Temple and Schur bounds for Fe₄ as a butterfly

All 4 sites are Fe³⁺ (s = 5/2). H = Σ J Sᵢ·Sⱼ over 5 bonds (model values, cm⁻¹):
J = 55 on 1–4
J = 50 on 1–3, 2–4
J = 40 on 2–3
J = 20 on 1–2
Bound E(S), the lowest energy of total spin S, and find the ground state's spin.

Bounds are rounded outwards (lower ones down, upper ones up), and the squared elements w and the terms of Schur's sum are rounded up. Errors and differences come from the printed numbers.

With S(…) summing spins, H is H₀ = 20 S₁·S₂ + 50 S(1,2)·S(3,4) plus V = 5 S₁·S₄ − 10 S₂·S₃. If S(1,2) and S(3,4) have spins a and b, H₀ has Kambe's levels ε = −15 a(a+1) − 25 b(b+1) + 25 S(S+1) − 175. Piece by piece,
  5 S₁·S₄ ≥ −5×(5/2)×(5/2 + 1) = −43.75
  −10 S₂·S₃ ≥ −10×(5/2)×(5/2) = −62.5
So V ≥ −43.75 − 62.5 = −106.25.

By Weyl, a sector's nth level is at least its nth ε − 106.25; ρ is this bound for n = 2. Its first Kambe state has ⟨H⟩ = η ≥ E, where each bond of V adds J × projection factors × the dot product of the groups it joins. V's squared elements w to other states follow from 6j symbols, and only nonzero ones are listed. Temple gives E ≥ η − Σw/(ρ − η) if η < ρ. The Schur complement gives E ≥ L if L < ρ and Σ w/(ε − 106.25 − L) ≤ η − L.

S = 0, 6 multiplets: (a, b) = (5, 5) at ε = −1375, (4, 4) at −975, (3, 3) at −655, (2, 2) at −415, …
  η = −1375 + 5×(1/2)×(1/2)×(−30) − 10×(1/2)×(1/2)×(−30) = −1337.5, and ρ = −1081.25.
  To (4, 4) at −975: w = (5 − 10)²×275/144 < 47.74306
  Temple: E ≥ −1337.5 − 47.74306/256.25 ≥ −1337.687.
  Schur: L = −1337.687 works, as 47.74306/256.437 ≤ 0.1861786 ≤ 0.187.

S = 1, 15 multiplets: (a, b) = (5, 5) at ε = −1325, (4, 5) at −1175, (5, 4) at −1075, (4, 4) at −925, …
  η = −1325 + 5×(1/2)×(1/2)×(−29) − 10×(1/2)×(1/2)×(−29) = −1288.75, and ρ = −1281.25.
  To (4, 5) at −1175: w = (5 + 10)²×3/8 = 84.375
  To (5, 4) at −1075: w = (5 + 10)²×3/8 = 84.375
  To (4, 4) at −925: w = (5 − 10)²×11/6 < 45.84
  Temple: E ≥ −1288.75 − 214.59/7.5 ≥ −1317.362.
  Schur: L = −1295.559 works, as 84.375/14.309 + 84.375/114.309 + 45.84/264.309 ≤ 5.8967 + 0.7382 + 0.1735 = 6.8084 ≤ 6.809.

S = 2, 21 multiplets: (a, b) = (5, 5) at ε = −1225, (4, 5) at −1075, (5, 4) at −975, (3, 5) at −955, …
  η = −1225 + 5×(1/2)×(1/2)×(−27) − 10×(1/2)×(1/2)×(−27) = −1191.25, and ρ = −1181.25.
  To (4, 5) at −1075: w = (5 + 10)²×13/12 = 243.75
  To (5, 4) at −975: w = (5 + 10)²×13/12 = 243.75
  To (4, 4) at −825: w = (5 − 10)²×91/54 < 42.13
  Temple: E ≥ −1191.25 − 529.63/10 ≥ −1244.213.
  Schur: L = −1204.071 works, as 243.75/22.821 + 243.75/122.821 + 42.13/272.821 ≤ 10.681 + 1.9846 + 0.1545 = 12.8201 ≤ 12.821.

Diagonalization certifies −1337.623242 ≤ E(0) ≤ −1337.623241. Errors from that upper end, relative to η − E ≈ −1337.5 + 1337.623241 = 0.123241, with Schur and Ritz keeping the lowest Kambe states exactly:
  Weyl: ≥ −1481.25 (116541%)
  Temple: ≥ −1337.687 (52%)
  1 state: ≥ −1337.687 (52%), ≤ −1337.5 (100%)
  2 states: ≥ −1337.623257 (0.013%), ≤ −1337.623168 (0.059%)
With the true second level, about −950.3890, in place of ρ, Temple's formula would give −1337.5 − 47.74306/387.111 ≈ −1337.623332, an error of 0.074%.

For other spins Weyl gives E(3) ≥ −1181.25 from (5, 5), E(4) ≥ −981.25 from (5, 5), E(5) ≥ −731.25 from (5, 5), and no less for the rest. So S = 0 is lowest, by between −1295.559 + 1337.623241 = 42.064241 and −1288.75 + 1337.623242 = 48.873242 cm⁻¹.